A particle in a pentomino

A · ·
B · ·
C D E

A to E are unit squares. Bound the lowest eigenvalue λ of the continuum −∇² in the lettered region, with ψ = 0 on its walls. Which shared edges matter most to the lower bound?

Bounds are rounded outwards (lower ones down, upper ones up). Gaps and losses come from the printed bounds.

Enlarging the region lowers λ, so the enclosing 3×3 box gives λ ≥ π²(1/9 + 1/9) ≥ 2.193. Rounding it into a disc of the same area 5 also lowers it (Faber–Krahn), so λ ≥ 2.4048²π/5 ≥ 3.633. Along a wall-to-wall chord of length ℓ, the kinetic energy is at least π²/ℓ² per unit probability. Summed over the axis-parallel chords through a point, 1/ℓ² is 1/9 + 1/9 = 2/9 in C; 1/9 + 1 = 10/9 in A, B, D and E. So λ ≥ 2π²/9 ≥ 2.193.

The inscribed 1×3 rectangle ABC gives λ ≤ 10π²/9 ≤ 10.97. A better trial state mixes the normalized ground states of two rectangles, each extended by zero: u₁ on ABC (1×3, level 10.97) and u₂ on CDE (3×1, level 10.97). Where they overlap, (∫uᵢuⱼ, ∫∇uᵢ·∇uⱼ) is (0.128, 0.282) for u₁u₂. These are rounded to the safe side, and ψ = u₁ + u₂ has ∫ψ² ≥ 2.256 and ∫|∇ψ|² ≤ 22.504, so λ ≤ 9.976.

Hersch's method gives each shared edge its own number p, and adds p∫ψ² over that edge to the energy on one side and −p∫ψ² on the other, which changes nothing in total. Each square then separates into intervals with these Robin coefficients at their ends (∞ at walls), and λ is at least the lowest square's level. The table gives each interval's two coefficients and its ground state, with rounded constants and coordinates measured within the square, and adds up the exact levels, each rounded down.

square | x ends: ground state | y ends: ground state | level ≥
A | (∞, ∞): sin(πx) | (−1.4, ∞): sinh(1.14(1−y)) | 9.86 − 1.31 = 8.55
B | (∞, ∞): sin(πx) | (−1.1, 1.4): sinh(1.07(1−y) + 1.0) | 9.86 − 1.14 = 8.72
C | (∞, 1.1): sin(2.06x) | (∞, 1.1): sin(2.06y) | 4.24 + 4.24 = 8.48
D | (−1.1, 1.4): sinh(1.07(1−x) + 1.0) | (∞, ∞): sin(πy) | −1.14 + 9.86 = 8.72
E | (−1.4, ∞): sinh(1.14(1−x)) | (∞, ∞): sin(πy) | −1.31 + 9.86 = 8.55

Hence λ ≥ 8.48, set by C. Subdividing tightens this. Each row below uses the optimal p on its grid for the lower bound, and Rayleigh–Ritz with piecewise biquadratic functions for the upper one. Graded parts grow as 1:3:5:… from both ends.

parts per side | numbers p | functions | lower | upper | gap/upper | time
1 | 4 | 9 | 8.61 | 9.48 | 9.2% | 8 ms
2 equal | 28 | 57 | 8.80 | 9.34 | 5.8% | 10 ms
4 equal | 136 | 273 | 9.01 | 9.27 | 2.8% | 30 ms
8 equal | 592 | 1185 | 9.13 | 9.25 | 1.3% | 70 ms
8 graded | 592 | 1185 | 9.182 | 9.235 | 0.57% | 70 ms
16 graded | 2464 | 4929 | 9.217 | 9.233 | 0.17% | 0.3 s

The certificate's 8.48 closes 87% of the gap between Faber–Krahn's 3.633 and the upper bound 9.233.

The undivided squares give 8.614 with optimal p. Here one edge at a time is held at p = 0, a plain Neumann cut, and the others are re-optimized.

edge | size of its best p | λ ≥ | loss
B–C or C–D | 1.15 | 7.311 | 1.303
A–B or D–E | 1.39 | 8.469 | 0.145

The largest p, 1.39 at A–B (tied with one other), isn't the most needed: its two squares hold 25% of the best trial state, and those of B–C hold 73%.